Onsager's bound for 30 line charges in a round harmonic trap

30 classical line charges (or point vortices) move in a plane: 8 of kind A (charge q = 1, stiffness s = 1), 2 of kind B (charge q = 1, stiffness s = 3) and 20 of kind C (charge q = 1, stiffness s = 8). A pair at distance r has the energy −qq′ ln r, and the trap gives each particle qsρ²/2, where ρ is its distance from the centre. Enclose the lowest energy E₀.

Bounds are rounded outwards (lower ones down, upper ones up). Percentage gaps come from the printed bounds.

Onsager's idea is to smear each charge over a disc of radius a. By Newton's theorem that can only lower the repulsions, and it adds the self-energy q²(1/8 − ½ ln a). The result is a charged fluid, whose energy is convex in its density, so it can't lie below the fluid's equilibrium.

The fluid. A layer that encloses the charge y balances at ρ² = y/s, and adds (y/2)(1 − ln(y/s)) per unit charge, whose integral is y²(3/8 − ¼ ln(y/s)). Stiffer kinds lie inside, with empty gaps between them.
kind | y | ρ | energy
C | 0 to 20 | 0 to 1.581 | 58.3709
B | 20 to 22 | 2.582 to 2.708 | −19.8721
A | 22 to 30 | 4.69 to 5.477 | −235.2533
The total is −196.7545.

Smearing also raises a particle's trap energy by (1/4)qsa². The two costs are least at a² = q/s, when the disc has the fluid's density, and then total q²(3/8 − ½ ln a). The table uses the unrounded a.
kind | a | cost each | cost in all
A | 1 | 0.375 | 3.0000
B | 0.5774 | 0.649653 | 1.2993
C | 0.3536 | 0.89486 | 17.8972
Subtracting 22.1965 gives E₀ ≥ −218.96.

The best of 300 numerical descents gives −218.96 ≤ E₀ ≤ −215.91. Its particles lie at these ρ:
kind | fluid | crystal | 2a | median distance to the nearest particle of any kind
A | 4.69–5.48 | 8 at 5.01–5.07 | 2.00 | 3.23
B | 2.58–2.71 | 2 at 2.62 | 1.15 | 1.43
C | 0.00–1.58 | 1 at 0.02, 7 at 0.67–0.74, 12 at 1.23–1.35 | 0.71 | 0.62

Overlapping discs account for 0.4% of the gap (uncertified, from unrounded values): 30 CC pairs within 0.71, the closest at 0.60. The rest is the smeared crystal's energy above the fluid's. Relative to Σq² = 30, the gap is 10%. Other shapes, each at its best size, do no better:
smearing | lower bound | gap
hollow rings | −220.40 | 15%
Gaussian clouds | −219.54 | 12%
discs of one radius, 0.415 | −221.19 | 18%